Two strictly correlated electrons in a row of two model atoms

On a continuous line, the density ρ is a sum of normalized peaks, with weights 1.5 for exp(−|x|) and 0.5 for exp(−3|x − 4|). Pairs at distance d repel with w = 1/d − 1/√(d² + 16). V is the least mean repulsion of any plan, a joint distribution of the two positions with density ρ.

Bounds on the repulsion are rounded outwards (lower ones down, upper ones up). Gaps come from the printed numbers.

Let N(x) be the mean number to the left of x. For falling, convex w, Seidl's plan is optimal (Colombo, De Pascale and Di Marino): draw t uniformly from (0, 1), and put the electrons where N(x) = t and t + 1. It keeps the count in every interval as steady as whole numbers allow. Here the electrons' territories meet at x = 0.41.

To bound its energy, cut t into K equal slices. Since w is convex, a pair's mean repulsion in a slice is at least w at its mean distance (Jensen), and at most the chord of w there, drawn across all distances that the positions' ranges allow (w at the least, if they are unbounded). For K = 5, with the chords from unrounded positions:
t | ranges of the positions | mean positions | repulsion ≥ | ≤
0 to 0.2 | −∞ to −1.32, 0.41 to 0.92 | −2.32, 0.64 | 0.136 | 0.350
0.2 to 0.4 | −1.32 to −0.63, 0.92 to 2.01 | −0.935, 1.366 | 0.217 | 0.285
0.4 to 0.6 | −0.63 to −0.22, 2.01 to 3.75 | −0.41, 3.10 | 0.096 | 0.129
0.6 to 0.8 | −0.22 to 0.07, 3.75 to 4.10 | −0.07, 3.94 | 0.072 | 0.075
0.8 to 1 | 0.07 to 0.41, 4.10 to ∞ | 0.23, 4.47 | 0.064 | 0.088

Averaging over the slices, with the last upper bound standing for V in gap/V:
K | V ≥ | V ≤ | gap/V | time
1 | 0.103 | no bound | – | <0.01 s
2 | 0.114 | 0.567 | 368% | <0.01 s
5 | 0.1170 | 0.1854 | 56% | 0.01 s
20 | 0.1224 | 0.1282 | 4.7% | 0.04 s
100 | 0.12308 | 0.12351 | 0.35% | 0.2 s
500 | 0.123139 | 0.123182 | 0.035% | 0.8 s

The dual certificate is the Kantorovich potential u, whose slope at x is the leftward force from the other electron when one is at x. With u(−∞) = 0, uncertified and from unrounded positions:
x | ρ | N(x) | the other | u′ | u
−4 | 0.014 | 0.014 | 0.4 | 0.030 | 0.059
−3 | 0.037 | 0.037 | 0.5 | 0.059 | 0.101
−2 | 0.10 | 0.102 | 0.6 | 0.120 | 0.188
−1 | 0.28 | 0.276 | 1.2 | 0.182 | 0.347
0 | 0.75 | 0.750 | 4.0 | 0.040 | 0.442
1 | 0.28 | 1.224 | −1.2 | −0.182 | 0.381
2 | 0.10 | 1.399 | −0.6 | −0.121 | 0.221
3 | 0.075 | 1.475 | −0.5 | −0.060 | 0.134
4 | 0.76 | 1.736 | 0.0 | −0.040 | 0.088
5 | 0.042 | 1.982 | 0.4 | −0.026 | 0.053

Moving the peaks, with their shapes fixed (K = 200):
centres | V ≥ | V ≤
0, 2 | 0.21574 | 0.21596
0, 3 | 0.15267 | 0.15287
0, 6 | 0.10029 | 0.10041
0, 8 | 0.09280 | 0.09293